A Delsarte–Yudin test of an eigenspace embedding of the point graph of a generalized quadrangle of order (3, 5) as a ground state of 1/r⁶ on S⁴⁴

N = 64 classical particles lie on the unit sphere in ℝ⁴⁵, and r is the chord between two. The energy E sums 1/r⁶ over all 2016 pairs, and E₀ is its minimum. The candidate is the vertices of the point graph of a generalized quadrangle of order (3, 5), which is distance-regular with intersection array {18, 15; 1, 6}, projected on the eigenspace 2 of its adjacency matrix and normalized.

Bounds are rounded outwards (lower ones down, upper ones up). Unlike other decimals, differences from a bound (also as percentages) use its printed value.

A vertex has 18, 45 others at graph distances 1, 2. The eigenvalue equation for the inner products t_i at distance i reads 18t₁ = 2, 1 + 2t₁ + 15t₂ = 2t₁, so they are 1/9, −1/15. Their squares sum to 64/45 over all vertices, which confirms the dimension 64/(64/45) = 45.

With t = x·y = 1 − r²/2, a pair has f(t) = 1/(2 − 2t)³. The zonal polynomials of S⁴⁴ are P₁ = t, P₂ = (45t² − 1)/44, P₃ = (47t³ − 3t)/44, … Decimals are calculated from unrounded values, and then rounded.
t | partners n | f | P₂ | P₃
−1/15 | 45 | 3375/32768 | −1/55 | 157/37125
1/9 | 18 | 729/4096 | −1/99 | −49/8019
So E/N = ½ Σ n f = 256851/65536. The candidate's structure factors S_k = 1 + Σ n P_k are S₁ = 0, S₂ = 0, S₃ = 24064/22275, so it's a 2-design. Any configuration's S_k are sums of squares, and for h = Σ c_k P_k,
2E/N = 64c₀ − h(1) + Σ n (f − h) + Σ_(k≥1) c_k S_k.
A bound needs h ≤ f and c₁, c₂, … ≥ 0.

Interpolating f at its own −1/15, −1/15, 1/9, 1/9 gives Newton coefficients 3375/32768, 151875/524288, 0.74303, 1.4812, and h = 0.14212 + 0.46793 P₁ + 0.7587 P₂ + 1.3866 P₃. It proves E₀/N ≥ 3.170, and misses the candidate by (c₃S₃)/2 ≈ 0.749.

In an ideal 2-design, the 63 partners would have Σt = −1, Σt² = 19/45. Radau quadrature puts them at −1 and the root of 1395t + 13, that is at −1, −0.0093, with weights 0.42, 62.58. Let h touch f nearby. The divided differences of f at −1, 0, 0 are
order 0: 1/64, 1/8, 1/8
order 1: 7/64, 3/8
order 2: 17/64
Newton's products expand as
t + 1 = 1 + P₁
(t + 1)t = 1/45 + P₁ + (44/45) P₂
So h = 377/2880 + (3/8) P₁ + (187/720) P₂. The slack f − h = (1/64)(t + 1)t²(31 − 44t + 17t²)/(1 − t)³ is nonnegative on [−1, 1). Hence E₀/N ≥ (64c₀ − h(1))/2 = (64 × 377/2880 − 49/64)/2, and
3.806 ≤ E₀/N ≤ 3.920.

These bounds differ by 0.114, which is 18% of the 0.648 saved over random positions. Of the slack, 36.1% comes from t = −1/15 and 63.9% from t = 1/9. The candidate is not a ground state: numerical descent reaches a verified E/N ≤ 3.831, which is below the candidate's E/N by 0.0882, or 77% of the gap. So 3.806 ≤ E₀/N ≤ 3.831.

Lower degrees give 3.75 (degree 1, contacts at −0.016).